Bounds on the pair-binding energy of an eight-site piece of the triangular lattice in the attractive Hubbard model

The sites, with one orbital each, lie on a triangular grid:

 1   2   3
   4   5   6
     7   8

The 14 nearest-neighbour bonds are 1–2–3, 4–5–6, 7–8, 1–4, 2–4, 2–5, 3–5, 3–6, 4–7, 5–7, 5–8 and 6–8. The Hamiltonian is H = −t Σ hᵢⱼ + U Σ nᵢ↑nᵢ↓, where hᵢⱼ = Σσ (c†ᵢσ cⱼσ + h.c.) hops along a bond. Here t = 1 and U = −3, so energies are in units of t.

E(N) is the lowest energy of this finite lattice model with N electrons and any spin. We bound Δ = E(6) + E(4) − 2E(5).

Bounds are rounded outwards (lower ones down, upper ones up). Differences and percentages come from the printed numbers.

The one-electron levels are −3.784, −1.609, −1, 0.281, 1, 1.263, 1.849 and 2, so five free electrons leave an open shell, with one in the orbital at −1. Site by site, the frontier orbital is (0, 0.29, 0.58, −0.29, 0, 0.29, −0.58, −0.29) at −1.

energy | N = 4 | N = 5 | N = 6 | second difference
free electrons | −10.786 | −11.786 | −12.786 | 0.000
least interaction energy | −6 | −6 | −9 | −3
best determinant found (upper bounds) | −12.462 | −14.008 | −16.276 | −0.722
Lanczos vector (upper bounds) | −13.056 | −14.592 | −17.101 | −0.973

The Lanczos vectors have spins 0, 1/2 and 0. To prove Δ < 0, a lower bound on E(5) must exceed the mean of its neighbours' upper bounds, −15.0785. For each N we minimize ⟨H⟩ over moments for which ⟨A†B⟩ is a positive semidefinite matrix and ⟨A†(Σnᵢ − N)⟩ = 0, averaging over the symmetry (2↔4, 3↔7, 6↔8), and verify the dual solution in interval arithmetic. For N = 5 every multiplet has a member with total Sᶻ = ½, so that is fixed too. Rung 0 draws A and B from 1, cᵢσ, nᵢ, nᵢ↑nᵢ↓, cᵢ↑cᵢ↓ and the spins Sᵢ, and each later rung adds a family, all together with adjoints, spin-rotated images and i ↔ j.

rung | added | most moments | seconds | E(4) ≥ | E(5) ≥ | E(6) ≥ | Δ ≥ | Δ ≤
0 | – | 214 | 0.1 | −16.786 | −17.786 | −21.786 | −9.388 | 5.415
1 | nᵢ↓cᵢ↑ on the 8 sites | 304 | 0.1 | −13.486 | −15.262 | −17.546 | −1.848 | 0.367
2 | c†ⱼ↓cᵢ↑cᵢ↓ on the 14 bonds | 940 | 1.0 | −13.407 | −15.077 | −17.490 | −1.713 | −0.003
3 | nᵢcⱼ↑ on the 14 bonds | 1904 | 4.6 | −13.151 | −14.804 | −17.277 | −1.244 | −0.549
4 | c†ᵢσ cⱼσ′ and cᵢσ cⱼσ′ on the 14 bonds | 2640 | 10 | −13.138 | −14.772 | −17.260 | −1.214 | −0.613
5 | Sᶻᵢcⱼ↑ + S⁻ᵢcⱼ↓ on the 14 bonds | 4033 | 36 | −13.099 | −14.716 | −17.195 | −1.110 | −0.725

Rung 2 is the first to prove Δ < 0, so no chemical potential makes N = 5 the ground state. Moving one electron between two separate copies that hold 5 each lowers their total energy by 0.725 to 1.110. The last brackets on the three energies are 0.043, 0.124 and 0.094 wide, which makes that on Δ 0.385 wide, or 40% of the trial states' |Δ|.

Rung 4 gives these bounds when it is told less about the sector. With only the mean number fixed, it admits an equal mixture of 4 and 6 electrons, so no list of operators could prove Δ < 0.

rung 4 with | E(4) ≥ | E(5) ≥ | E(6) ≥ | Δ ≥ | Δ ≤
no condition on Sᶻ | −13.138 | −15.263 | −17.260 | −1.214 | 0.369
only ⟨Σnᵢ⟩ = N | −13.139 | −15.267 | −17.260 | −1.215 | 0.377

These are some of the last rung's uncertified moments, with the symmetry-averaged trial states' in brackets.

moment | N = 4 | N = 5 | N = 6
⟨n₁⟩ | 0.546 (0.570) | 0.545 (0.565) | 0.566 (0.554)
⟨n₂⟩ | 0.622 (0.627) | 0.719 (0.742) | 0.785 (0.785)
⟨n₃⟩ | 0.239 (0.211) | 0.561 (0.516) | 0.928 (0.945)
⟨n₅⟩ | 0.635 (0.639) | 0.608 (0.603) | 0.565 (0.561)
⟨n₆⟩ | 0.549 (0.558) | 0.643 (0.658) | 0.722 (0.712)
Σ⟨nᵢ↑nᵢ↓⟩ | 1.013 (0.983) | 1.256 (1.153) | 1.802 (1.743)

Around other electron numbers, rung 3 gives:

N | E(N) ≥ | E(N) ≤ | Δ ≥ | trial Δ | Δ ≤
2 | −8.244 | −8.242 | – | – | –
3 | −10.246 | −10.224 | −0.947 | −0.850 | −0.806
4 | −13.151 | −13.056 | 1.062 | 1.296 | 1.486
5 | −14.804 | −14.592 | −1.244 | −0.973 | −0.549
6 | −17.277 | −17.101 | 1.271 | 1.748 | 2.100
7 | −18.127 | −17.862 | −1.365 | −0.974 | −0.444
8 | −19.812 | −19.597 | 0.846 | 1.484 | 1.914
9 | −20.221 | −19.848 | – | – | –